Diffusion coefficient of an exclusion process with longer or concerted jumps

Each site of an infinite chain is empty (0) or holds a particle (1). Strings of adjacent sites change at these rates:
0100 ⇌ 0010: 1 both ways
0101 ⇌ 0011: 1 both ways
1100 ⇌ 1010: 1 both ways
1101 ⇌ 1011: 4 both ways
110 ⇌ 011: 1/2 both ways
In equilibrium the sites are independent, and 0, 1 have probabilities 2/3, 1/3. Particles are conserved, so there is no gap: if nothing else is conserved, hydrodynamics predicts that a wave of small wave number k relaxes at the rate Dk². Bound the Green–Kubo coefficient D.

Bounds are rounded outwards (lower ones down, upper ones up). Percentages come from the printed bounds, and the one after “at least” is rounded down.

The density is 1/3, and the particle number's variance per site is χ = 2/9. By the Varadhan–Spohn formula, Dχ is the infimum of ΣPc(d + δG)². The sum is over the forward moves, of probability P, rate c and particle displacement d, and δG is the change in any weighted count G of local patterns. G = 0 gives Dχ ≤ (8/81) + (4/81) + (4/81) + (2/81)(4) + (2/27)(1/2)(4) = 4/9, so D ≤ 2.

Upper bounds. Let N count a pattern, with * for any site. Scaling one count optimally removes b²/A, where b = ΣPc·d·δG and A = ΣPc·δG². For G = N(1*11) − N(11*1), the flux Pc splits by (d, δG) as (1, −1): 320/6561, (1, 0): 112/729, (1, 1): 160/2187, (1, 2): 136/6561, (2, −2): 16/19683, (2, −1): 152/19683, (2, 0): 131/6561, (2, 1): 152/19683, (2, 2): 16/19683. The distinct gains from a pattern of up to 4 sites that contains no 0, alone or less its mirror image:
G | b | A | D ≤
N(1*11) | 8/243 | 256/2187 | 1.959
N(1*11) − N(11*1) | 16/243 | 496/2187 | 1.914

Lower bounds. Take other reversible rates a, of either sign, on the same moves, such that forward minus backward rates in a window equal h(window less its last site) − h(window less its first). Then ΣPa·δG = 0 for every G, and Cauchy–Schwarz gives Dχ ≥ (ΣPad)²/Σ(Pa²/c).
With each rule padded to 4 sites (an odd extra site goes on the right), take a = 6 for 0100→0010, 9 for 0101→0011, 9 for 1100→1010, 12 for 1101→1011, 7 for 1100→0110, 7 for 1101→0111. Then h = 6[*1*] + 3[*11] − 3[1*1] + 10[11*], where brackets test a pattern. So Dχ ≥ (76/27)²/(532/27), and D ≥ 38/21.
With each rule padded to 6 sites (an odd extra site goes on the right), take a = 7 for 001000→000100, 6 for 001001→000101, 6 for 101000→100100, 5 for 101001→100101, 8 for 001010→000110, 11 for 001011→000111, 7 for 101010→100110, 10 for 101011→100111, 8 for 011000→010100, 7 for 011001→010101, 11 for 111000→110100, 10 for 111001→110101, 14 for 011010→010110, 18 for 011011→010111, 18 for 111010→110110, 22 for 111011→110111, 8 for 011000→001100, 8 for 011001→001101, 7 for 011010→001110, 7 for 011011→001111, 7 for 111000→101100, 7 for 111001→101101, 5 for 111010→101110, 5 for 111011→101111. Then h = 7[**1**] − [**1*1] + [**11*] + 4[**111] + [*1**1] − 2[*1*1*] − 4[*1*11] + 9[*11**] + 3[*111*] + [1**1*] − [1*1**] + [1*11*] + [1*111] − 4[11*1*] − [11*11] + 3[111**]. So Dχ ≥ (80/27)²/(15494/729), and D ≥ 1.858.

Optimizing over all patterns, or all such rates, within a window:
sites | independent choices of a | D ≥ | D ≤ | seconds
2 | – | – | 2.000 | <0.01
3 | – | – | 2.000 | <0.01
4 | 3 | 1.809 | 1.914 | 0.01
5 | – | – | 1.9071 | 0.02
6 | 8 | 1.859 | 1.9035 | 0.07
7 | – | – | 1.9027 | 0.3
8 | 27 | 1.8930 | 1.9023 | 1
10 | 102 | 1.8989 | – | 2

So 1.8989 ≤ D ≤ 1.9023, a width of 0.18% of the upper bound. The uncorrelated estimate G = 0 is too high by at least 5.1%. With the same rates at other densities (a on 8 sites, G on 7):
density | bound from G = 0 | D ≥ | D ≤
1/19 | 1.114 | 1.109 | 1.110
1/7 | 1.347 | 1.319 | 1.321
3/5 | 3.280 | 3.129 | 3.151
9/11 | 4.645 | 4.580 | 4.592